A two-electron GaSb quantum dot in a magnetic field

Two electrons move in a continuous plane with ħω₀ = 0.5 meV of parabolic confinement and a perpendicular field of 0.2 T. GaSb is modelled by one band with m* = 0.041, dielectric constant 15.7 and |g*| = 9, taking 1 hartree = 27211.4 meV and μ_B = 0.057884 meV/T as exact. Is the ground state a singlet or a triplet?

Bounds on ε, on energies and on the fields at which levels change order are rounded outwards (lower ones down, upper ones up). Percentages come from the printed bounds.

In meV, ½ħω_c = 0.057884 × 0.2/0.041 = 0.28236, ħω = √(0.5² + 0.28236²) = 0.57422, and the effective hartree is 27211.4 × 0.041/15.7² = 4.5262. So the relative motion is p² + r²/4 + λ/r with λ = √(4.5262/0.57422) = 2.8076. If λ/r raises its lowest level of angular momentum m by ε, the energy is 0.57422(2 + m + ε) − 0.28236m, less 9 × 0.057884 × 0.2 = 0.1042 for the triplets of odd m. Only m ≥ 0 can win.

In the free state, Bazley gives ε ≥ min(λ/⟨r⟩, 2), and first order ε ≤ λ⟨r⟩/(2m + 1). The tangent 1/r ≥ 3/2a − r²/2a³ leaves an oscillator.
m | ⟨r⟩ | Bazley | a | tangent | first order
0 | √(π/2) | 2.000 | 2 | 2.1057 + 1(√0.2981 − 1), so 1.651 | 3.519
1 | (3/2)√(π/2) | 1.493 | 2.3 | 1.8310 + 2(√0.5385 − 1), so 1.298 | 1.760
2 | (15/8)√(π/2) | 1.194 | 2.7 | 1.5598 + 3(√0.7147 − 1), so 1.095 | 1.320

Now let f be that state times n powers of r. Rayleigh–Ritz gives upper bounds, and the inner projection λ/r ≥ λ|g⟩⟨g|r|g⟩⁻¹⟨g|, on the functions g = (free Hamiltonian − energy)f, gives lower ones.
m | at λ = 0 | simple bounds | n = 8
0 | 1.148 | [2.296, 3.170] | [2.41720, 2.41721]
1 | 1.336 | [2.193, 2.347] | [2.22743, 2.22744]
2 | 1.732 | [2.417, 2.491] | [2.44475, 2.44476]
The tangent at a = 3 puts m = 3 above 2.473 even with the Zeeman term, and rises by about 0.23 for each further m. So the ground state is the m = 1 triplet, with the m = 0 singlet 0.18976 to 0.18978 meV higher. Of the listed m, the simple bounds would leave m = 0 and 1 open.

The first five m have these energies at other fields, where a higher m may lie lower.
B (T) | ħω | λ | m = 0 | m = 1 | m = 2 | m = 3 | m = 4
0 | √(0.25 + 0²) = 0.5000 | 3.009 | [2.161, 2.162] | [2.325, 2.326] | [2.662, 2.663] | [3.065, 3.066] | [3.501, 3.502]
0.05 | √(0.25 + 0.07059²) = 0.5050 | 2.994 | [2.178, 2.179] | [2.248, 2.249] | [2.544, 2.545] | [2.855, 2.856] | [3.251, 3.252]
0.1 | √(0.25 + 0.14118²) = 0.51955 | 2.952 | [2.229, 2.230] | [2.208, 2.209] | [2.471, 2.472] | [2.699, 2.700] | [3.063, 3.064]
0.3 | √(0.25 + 0.42354²) = 0.65528 | 2.628 | [2.690, 2.691] | [2.344, 2.345] | [2.538, 2.539] | [2.500, 2.501] | [2.813, 2.814]
0.4 | √(0.25 + 0.56472²) = 0.75426 | 2.450 | [3.017, 3.018] | [2.525, 2.526] | [2.710, 2.711] | [2.568, 2.569] | [2.885, 2.886]
0.6 | √(0.25 + 0.84708²) = 0.98364 | 2.145 | [3.750, 3.751] | [2.988, 2.989] | [3.185, 3.186] | [2.867, 2.868] | [3.222, 3.223]

These selected pairs of levels provably change order:
m | n | between (T) | width/upper end | time
0 and 1 | 2 | 0.070 and 0.167 | 58% | 0.36 s
0 and 1 | 3 | 0.08822 and 0.08834 | 0.14% | 0.18 s
0 and 1 | 4 | 0.08826 and 0.08827 | 0.011% | 0.18 s
1 and 3 | 8 | 0.44559 and 0.44560 | 0.0022% | 0.25 s